Quantum bond vibrations in a C₁₄H₁₀²⁻ skeleton with one four-membered ring, one six-membered ring and one eight-membered ring

In a Su–Schrieffer–Heeger model without Coulomb terms, 16 π electrons in all, each of spin ½, move on 14 carbon atoms, bonded along 1–2–3–4–5–6–7–8–1, 2–7, 5–14–13–12–11–10–9–6. The one-electron matrix h has −t on each of the 16 bonds, and each t is the coordinate of its own untruncated oscillator, with the potential (t − 1)²/κ and the quantum ω. In units of an unstrained bond's hopping, κ = 0.6 and ω = 0.1. Enclose the ground energy E, counted from the free oscillators' zero-point energy.

Bounds are rounded outwards (lower ones down, upper ones up), and both terms of a bond's energy are rounded so as to lower it. The tables' gaps come from the printed numbers.

At t = 1, det(x + h) = x¹⁴ − 16x¹² + 96x¹⁰ − 273x⁸ + 376x⁶ − 218x⁴ + 29x² − 1. The occupied Hückel levels are −2.463, −1.951, −1.604, −1.446, −1.137, −0.335, −0.236, 0.236, which before rounding give −17.873. A Lewis structure that doubles 1–8, 2–7, 3–4, 5–14, 6–9, 10–11, at t = 1.6, gives E ≤ −6·2.6 = −15.6.

At any geometry the electrons' energy is at least −tr|X| + 2μ, with X = h − μ, and tr|X| ≤ tr(A + XA⁻¹X)/2 for every matrix A > 0. That is quadratic in the t's, so H lies above a set of softened harmonic oscillators. For μ = 0 and a diagonal A, each atom adds −A/2. A bond gains −ct², with c the mean of 1/A on its two atoms, and its ground energy is −c/(1 − κc) + (ω/2)(√(1 − κc) − 1).
A = 2.1, as in McClelland's bound, gives E ≥ −14·1.05 − 16(0.6667 + 0.0078) = −25.492. Better, take A = 2 on the ten atoms with two bonds and 2.4 on the four atoms with three bonds:
seven bonds of type 2–2: c = 1/2, 1 − κc = 7/10, energy −0.7143 − 0.0082
six bonds of type 2–3: c = 11/24, 1 − κc = 29/40, energy −0.6322 − 0.0075
three bonds of type 3–3: c = 5/12, 1 − κc = 3/4, energy −0.5556 − 0.0067
So E ≥ −(10·2 + 4·2.4)/2 − 7·0.7225 − 6·0.6397 − 3·0.5623 = −25.3826.

From above, relaxing the bonds to t = 1 + κp, with p the bond order, moves the levels to −3.23, −2.60, −2.18, −1.94, −1.56, −0.69, −0.22, 0.22, at an elastic cost of 3.284. From the unrounded levels, that determinant gives E ≤ −21.115, and mixing in states with one phonon and one electron–hole pair gives E ≤ −21.172 (40 ms). The unrounded levels' HOMO–LUMO gap goes from 0.099 to 0.477. The tables give upper minus lower bound relative to the upper bound's gain over Hückel, here 3.299. The choice A = |X|, with μ at the Fermi level, makes the inequality exact at one geometry. At the relaxed one its diagonal is 1.64, 1.94, 1.83, 1.75, 2.08, 2.08, 1.91, 1.64, 1.67, 1.80, 1.74, 1.75, 1.79, 1.68. The first two rows are worked above, and the last bound is a separate certificate with a full matrix A.
A | E ≥ | gap
a number | −25.492 | 131%
by number of bonds | −25.3826 | 128%
|X| with every t ≈ 1.33 | no bound: the oscillators are unstable | undefined
|X| at the relaxed geometry | no bound: the oscillators are unstable | undefined
optimized (0.1 s) | −21.468 | 9.0%

The optimized A leaves frequencies of 0.13, 0.40, 0.48, 0.54, 0.57, 0.61, 0.62, 0.63, 0.67, 0.70, 0.73, 0.79, 0.81, 0.82, 0.85, 0.87 times ω. Against the determinant it loses 0.353, 18% of that in the potential's minimum and 82% in zero-point energy, while the phonon admixture gains 0.057. Uncertified:
bonds | Hückel p | relaxed t | mean t in the lower bound
1–2 | 0.30 | 1.11 | 1.21
1–8 | 0.81 | 1.55 | 1.43
2–3 | 0.61 | 1.38 | 1.37
2–7 | 0.51 | 1.34 | 1.26
3–4 | 0.67 | 1.40 | 1.40
4–5 | 0.54 | 1.34 | 1.33
5–6 | 0.37 | 1.21 | 1.25
5–14 | 0.63 | 1.37 | 1.33
6–7 | 0.66 | 1.38 | 1.35
6–9 | 0.54 | 1.33 | 1.31
7–8 | 0.27 | 1.11 | 1.21
9–10 | 0.60 | 1.35 | 1.38
10–11 | 0.66 | 1.41 | 1.37
11–12 | 0.53 | 1.30 | 1.35
12–13 | 0.70 | 1.42 | 1.37
13–14 | 0.53 | 1.32 | 1.37

one change | range of relaxed t | E ≥, relaxed A | E ≥, optimized A | E ≤ | gap
ω = 0.03 | as above | unstable | −21.257 | −21.133 | 3.8%
ω = 0.3 | as above | unstable | −21.988 | −21.265 | 21%
ω = 0.5 | as above | unstable | −22.434 | −21.340 | 32%
ω = 1 | as above | unstable | −23.402 | −21.486 | 53%
κ = 0.1 | 1.03 to 1.08 | −18.519 | −18.504 | −18.419 | 16%
κ = 0.2 | 1.05 to 1.17 | −19.135 | −19.106 | −18.967 | 13%
κ = 0.3 | 1.07 to 1.26 | unstable | −19.700 | −19.516 | 11%
κ = 1.2 | 1.16 to 2.14 | unstable | −25.050 | −24.510 | 8.1%
κ = 1.5 | 1.17 to 2.44 | unstable | −26.875 | −26.189 | 8.2%